Stretching zero-point energy of bromoacetyl bromide

Consider the 6 bonds of bromoacetyl bromide (SMILES O=C(Br)CBr), with the dihedral O–C–C–Br near 105°, leaving out all other motion: 1 is C–Br (1.957 Å, a = 1.56 Å⁻¹); 2 is C–C (1.514 Å, a = 1.91 Å⁻¹); 3 is C–O (1.183 Å, a = 2.28 Å⁻¹); 4 is C–Br (1.978 Å, a = 1.58 Å⁻¹); 5 is C–H (1.096 Å, a = 1.94 Å⁻¹); 6 is C–H (1.097 Å, a = 1.94 Å⁻¹). With Δrᵢ a bond's extension and aᵢ its Morse parameter, let xᵢ = aᵢΔrᵢ ∈ ℝ, pᵢ = −i∂/∂xᵢ and yᵢ = 1 − exp(−xᵢ). Wilson's kinetic matrix and B3LYP/def2-SVP force constants, rounded and without couplings under 0.4%, give symmetric matrices g and f. In cm⁻¹, H = p·gp + y·fy, with

p·gp = 3.94p₁² + 10.2p₂² + 12.8p₃² + 4.04p₄² + 68.2(p₅² + p₆²) − 3p₁p₂ − 2.5(p₁p₅ + p₁p₆) − 7.2p₂p₃ − 3.3(p₂p₄ + p₂p₆) − 3.8p₂p₅ − 5.3p₃p₄ − 3.9p₅p₆,
y·fy = 28500y₁² + 29300y₂² + 73500y₃² + 20900y₄² + 36800y₅² + 36500y₆² + 3500y₁y₂ − 460y₁y₃ + 880y₁y₄ + 670y₁y₅ + 480y₁y₆ + 7400y₂y₃ + 4100y₂y₄ + 490y₂y₅ + 470y₂y₆ + 14000y₃y₄.

Bound its lowest eigenvalue E. All claims are about this model, not about experiment.

Bounds, including any figure marked "at least", are rounded outwards (lower ones down, upper ones up); within lower bounds, ε and d·η/2 are rounded up, and the bonds' energies down. The percentages below come from the printed numbers.

Uncoupled, each bond would be a Morse oscillator with energy √(gᵢᵢfᵢᵢ) − gᵢᵢ/4, in all 334.112 + 544.131 + 966.748 + 289.569 + 1567.172 + 1560.702 = 5262.434. Since |2gᵢⱼpᵢpⱼ| ≤ ε(gᵢᵢpᵢ² + gⱼⱼpⱼ²) for ε = |gᵢⱼ|/√(gᵢᵢgⱼⱼ), and likewise for f, paying for the cross terms leaves the shares (0.609, 0.053, 0.315, 0.373, 0.821, 0.831) of the gᵢᵢ and (0.895, 0.76, 0.735, 0.719, 0.981, 0.984) of the fᵢᵢ. So E ≥ 246.79 + 109.58 + 465.7 + 150.1 + 1407.74 + 1412.54 = 3792.45, and with one quantum in bond 2 the next level is at least 4010.8.

Completing a square with any vector field F(x) gives p·gp ≥ div F − F·g⁻¹F. Take F = N(y − η) for a matrix N with diagonal d, so that div F = Σdᵢ(1 − yᵢ), and put η = f⁻¹d/2. What remains is a quadratic form, and

E ≥ tr N − d·η/2 whenever f − Nᵀg⁻¹N ⪰ 0.

For N = diag(213.9, 263.2, 665, 152.9, 1474.2, 1474.1) that matrix has the pivots 15700, 19000, 18000, 11200, 2840, 1.47, and E ≥ 4243.3 − 31.89. The choice N = √(gf) makes the matrix vanish. Its trace is half the sum of the harmonic frequencies 473.5, 643.0, 1039.3, 1925.3, 3116.9, 3207.3, which before their rounding is at least 5202.59. It has d = (326.60, 515.00, 951.23, 249.17, 1583.49, 1577.11) and η = (0.00485, 0.00719, 0.00582, 0.00320, 0.0214, 0.0215), whose unrounded values give d·η/2 ≤ 39.75.

From above, take the product of exp(−bᵢ(1 − mᵢ)xᵢ + bᵢyᵢ), with b = (85.05, 53.6, 75.78, 71.93, 23.23, 23.13) and means ⟨y⟩ = m = (0.00496, 0.00765, 0.00583, 0.00414, 0.0214, 0.0215). Its energy is 2611.81 (kinetic) + 2611.94 (variances) + 40.21 (m·fm). Ritz's method multiplies it by polynomials in y. Each distance below is to the best opposite bound, 5162.84 or 5163.14, relative to the anharmonic correction 39.75.

method | bound | distance | time
N diagonal | ≥ 4211.41 | 2390% | 40 ms
N on bonds that meet (24 entries) | ≥ 5145.6 | 44% | 50 ms
N full (36 entries) | ≥ 5162.84 | 0.75% | 30 ms
degree 0 (1 function) | ≤ 5264.0 | 254% | 40 ms
degree 2 (28 functions) | ≤ 5173.5 | 27% | 50 ms
degree 4 (210 functions) | ≤ 5164.4 | 3.9% | 70 ms
degree 6 (924 functions) | ≤ 5163.29 | 1.1% | 90 ms
degree 8 (3003 functions) | ≤ 5163.14 | 0.75% | 200 ms

Temple's inequality cannot start, since 4010.8 is 1150 below the trial energy. So 5162.84 ≤ E ≤ 5163.14 for bromoacetyl bromide, and the uncoupled value is too high by at least 99.

Forcing some entries of N to zero, and maximizing its trace again, shows what the 5 kinds of pair with the largest |NᵢⱼNⱼᵢ| are worth; the loss is the fall in the lower bound. Couplings are relative to the geometric mean of the diagonal, and the correlation of the y's is the Ritz state's.

pairs | bonds | in g | in f | correlation | loss
(2,3) | C–C, C–O | −0.315 | 0.080 | −0.186 | 180
(2,4) | C–C, C–Br | −0.257 | 0.083 | −0.194 | 110
(3,4) | C–O, C–Br | −0.369 | 0.179 | −0.240 | 140
(1,2) | C–Br, C–C | −0.237 | 0.061 | −0.155 | 73
(2,5) | C–C, C–H | −0.072 | 0.007 | −0.036 | 33

For other masses, recalculate the full N, and the Ritz value at degree 8 with b and m adapted to the new g. A deuteron on bond 5 makes g₅₅ = 36.75 and 4747.10 ≤ E ≤ 4747.40. A deuteron on bond 6 makes g₆₆ = 36.75 and 4749.12 ≤ E ≤ 4749.43. In this model deuterium therefore prefers bond 5 (C–H), by at least 1.7 cm⁻¹.

Gaps and ratios use the printed bounds unless stated. Intermediate decimals and uncertified values are each rounded from full precision. The final lower bound is that of the full N, kept to eight decimals.